Heat-bath dynamics of sequences of 5 letters with forbidden neighbours

Each site of an infinite chain holds one of a, b, c, d, e. There may be no string bd, be, cc, cd, ce, db, dc, de, eb, ec, ed or ee. All allowed configurations have equal weight. At rate 1 each site is redrawn given all the others. Bound the generator's gap Δ in equilibrium.

All bounds are rounded outwards (lower ones down, upper ones up). The percentage width comes from the printed bounds, as does the percentage after “at least”, which is rounded down.

Minus the generator is H = Σhᵢ, with projectors hᵢ = 1 − (conditional average over site i). In each context, with a dot for that site, the odds of a:b:c:d:e are
1:1:1:1:1 in a·a
1:1:1:0:0 in a·b b·a b·b
1:1:0:0:0 in a·c b·c c·a c·b c·c
1:0:0:1:0 in a·d d·a d·d
Elsewhere its value is forced.
The moves connect all fillings of 2 or more sites, so only constants are invariant.

Path coupling gives Δ ≥ κ if a one-site difference between two copies always heals faster, by κ, than it spreads. The same update rule extends to forbidden configurations, so the copies may pass through those. The difference heals at rate 1, and spreads at the total variation by which it shifts a neighbour's law. When the site beyond is a, b, c, d, e, that is:
difference | either side | worst total
a/b | 2/5, 0, 0, 1/2, 0 | 1
a/c | 3/5, 1/3, 0, 1/2, 0 | 6/5
a/d | 3/5, 2/3, 1/2, 0, 0 | 4/3
a/e | 4/5, 2/3, 1/2, 1/2, 0 | 8/5
b/c | 1/3, 1/3, 0, 0, 0 | 2/3
b/d | 2/3, 2/3, 1/2, 1/2, 0 | 4/3
b/e | 2/3, 2/3, 1/2, 0, 0 | 4/3
c/d | 1/2, 1/2, 1/2, 1/2, 0 | 1
c/e | 1/2, 1/2, 1/2, 0, 0 | 1
d/e | 1/2, 0, 0, 1/2, 0 | 1
So κ = 1 − 8/5 = −3/5, which fails.

H² is H plus anticommutators, and only nearby ones can be negative. They obey {hᵢ,hⱼ} ≥ −c(hᵢ + hⱼ), with c the largest canonical correlation below 1 between the two sites, given the rest. The leading cases, one for each nonzero value:
context | joint weights | c²
a··a | [[1,1,1,1,1], [1,1,1,0,0], [1,1,0,0,0], [1,0,0,1,0], [1,0,0,0,0]] | (4x − 1)(900x³ − 376x² + 36x − 1) = 0, x = 0.295
a··b | [[1,1,1,0,0], [1,1,1,0,0], [1,1,0,0,0], [1,0,0,0,0], [1,0,0,0,0]] | 45x² − 16x + 1 = 0, x = (8 + √19)/45
a··c | [[1,1,0,0,0], [1,1,0,0,0], [1,1,0,0,0], [1,0,0,0,0], [1,0,0,0,0]] | 1/5
a··d | [[1,0,0,1,0], [1,0,0,0,0], [1,0,0,0,0], [1,0,0,1,0], [1,0,0,0,0]] | 3/10
b··b | [[1,1,1,0,0], [1,1,1,0,0], [1,1,0,0,0], [0,0,0,0,0], [0,0,0,0,0]] | 1/9
b··d | [[1,0,0,1,0], [1,0,0,0,0], [1,0,0,0,0], [0,0,0,0,0], [0,0,0,0,0]] | 1/3
c··d | [[1,0,0,1,0], [1,0,0,0,0], [0,0,0,0,0], [0,0,0,0,0], [0,0,0,0,0]] | 1²/(2·1·2·1) = 1/4
So c ≤ 0.578: H² ≥ (1 − 2c)H has coefficient −0.156 and fails.

The transfer matrix on a, b, c, d, e is [[1,1,1,1,1], [1,1,1,0,0], [1,1,0,0,0], [1,0,0,1,0], [1,0,0,0,0]]. From x⁵ − 3x⁴ − 2x³ + 5x² + x − 1 = 0 its top eigenvalue is 3.102, with eigenvector (1, 0.7428, 0.5617, 0.4756, 0.3223). Unrounded, these give P(aa) = 0.147, P(ab) = 0.109, P(ac) = 0.0824, P(ad) = 0.0698, P(ae) = 0.0473, P(ba) = 0.109, P(bb) = 0.0809, P(bc) = 0.0612, P(ca) = 0.0824, P(cb) = 0.0612, P(da) = 0.0698, P(dd) = 0.0332, P(ea) = 0.0473, which add up to 1 before rounding.

Upper bounds. A test function Σₓe^(ikx)uₓ gives Δ ≤ f/S, its Dirichlet form over its variance, per site. Below, [w] is 1 where the string w occurs and 0 elsewhere. For u = [a] − [e] at k = π, f sums probability × rate × |change|² over one direction of each move that contributes: (e→a) 0.0473 × 1/5 × 4; (e→b) 0.0473 × 1/5 × 1; (e→c) 0.0473 × 1/5 × 1; (e→d) 0.0473 × 1/5 × 1; a(b→a)a 0.0473 × 1/5 × 1; a(b→a)b 0.0351 × 1/3 × 1; a(b→a)c 0.0266 × 1/2 × 1; a(c→a)a 0.0473 × 1/5 × 1; a(c→a)b 0.0351 × 1/3 × 1; a(d→a)a 0.0473 × 1/5 × 1; a(d→a)d 0.0225 × 1/2 × 1; b(b→a)a 0.0351 × 1/3 × 1; b(b→a)b 0.0261 × 1/3 × 1; b(b→a)c 0.0197 × 1/2 × 1; b(c→a) 0.0612 × 1/3 × 1; c(b→a) 0.0612 × 1/2 × 1; d(d→a) 0.0332 × 1/2 × 1. S is the Fourier sum of the covariances at all distances, and both come from unrounded values. The best few distinct bounds from each length of string, with k the best multiple of π/2 or π/3 for each u:
u | mean | covariance at distance 0, 1, … | k | S | f | Δ ≤
[a] | 0.455 | 0.248, −0.0604, 0.0293 | π | 0.4580 | 0.1836 | 0.401
[d] | 0.103 | 0.0923, 0.0226, 0.0108 | 0 | 0.1705 | 0.06566 | 0.386
[a] − [e] | 0.408 | 0.336, −0.114, 0.0445 | π | 0.7048 | 0.2404 | 0.342
[b] − [d] | 0.148 | 0.332, 0.0922, 0.0443 | 0 | 0.659 | 0.240 | 0.365
[ad] | 0.0698 | 0.0649, −0.00487, 0.00238 | 0 | 0.0605 | 0.0432 | 0.715
[ae] | 0.0473 | 0.0450, −0.00224, 0.00268 | π | 0.057134 | 0.037823 | 0.663
Optimizing u on 2, 3, 4 sites (8, 30, 87 parameters, 0.03 s) gives Δ ≤ 0.286, 0.2674, 0.2671 at k = 0.

Lower bounds. Let εₘ be the least nonzero level of m consecutive terms with the worst fixed boundary. Terms more than 1 apart commute, so their products are ≥ 0, and ‖h‖ ≤ 1. Squaring the block and adding its translates, as Knabe did, then gives Δ ≥ (mεₘ − 1)/(m − 1). Gosset and Mozgunov's weights j(m + 1 − j) on the terms give (35/32)(ε₅ − 1/7) at m = 5. A semidefinite program also finds a γ for which H² − γH splits into positive m-term pieces and positive distant products, so Δ ≥ γ.
m | largest matrix | εₘ ≥ | that boundary | Knabe | Gosset–Mozgunov | unknowns in the program | γ | seconds
2 | 13 | 0.4226 | b…d | none | none | 27 | fails (≈ −0.084) | 0.03
3 | 43 | 0.3536 | d…d | 0.0304 | 0.0744 | 384 | 0.226 | 0.2
4 | 130 | 0.3346 | a…d | 0.1128 | 0.160 | 4093 | 0.2624 | 14
5 | 407 | 0.3026 | d…d | 0.128 | 0.174 | – | not run | 0.3

So 0.2624 ≤ Δ ≤ 0.2671, a width of 1.8% of the upper bound. The level ε₅ exceeds Δ by at least 13%.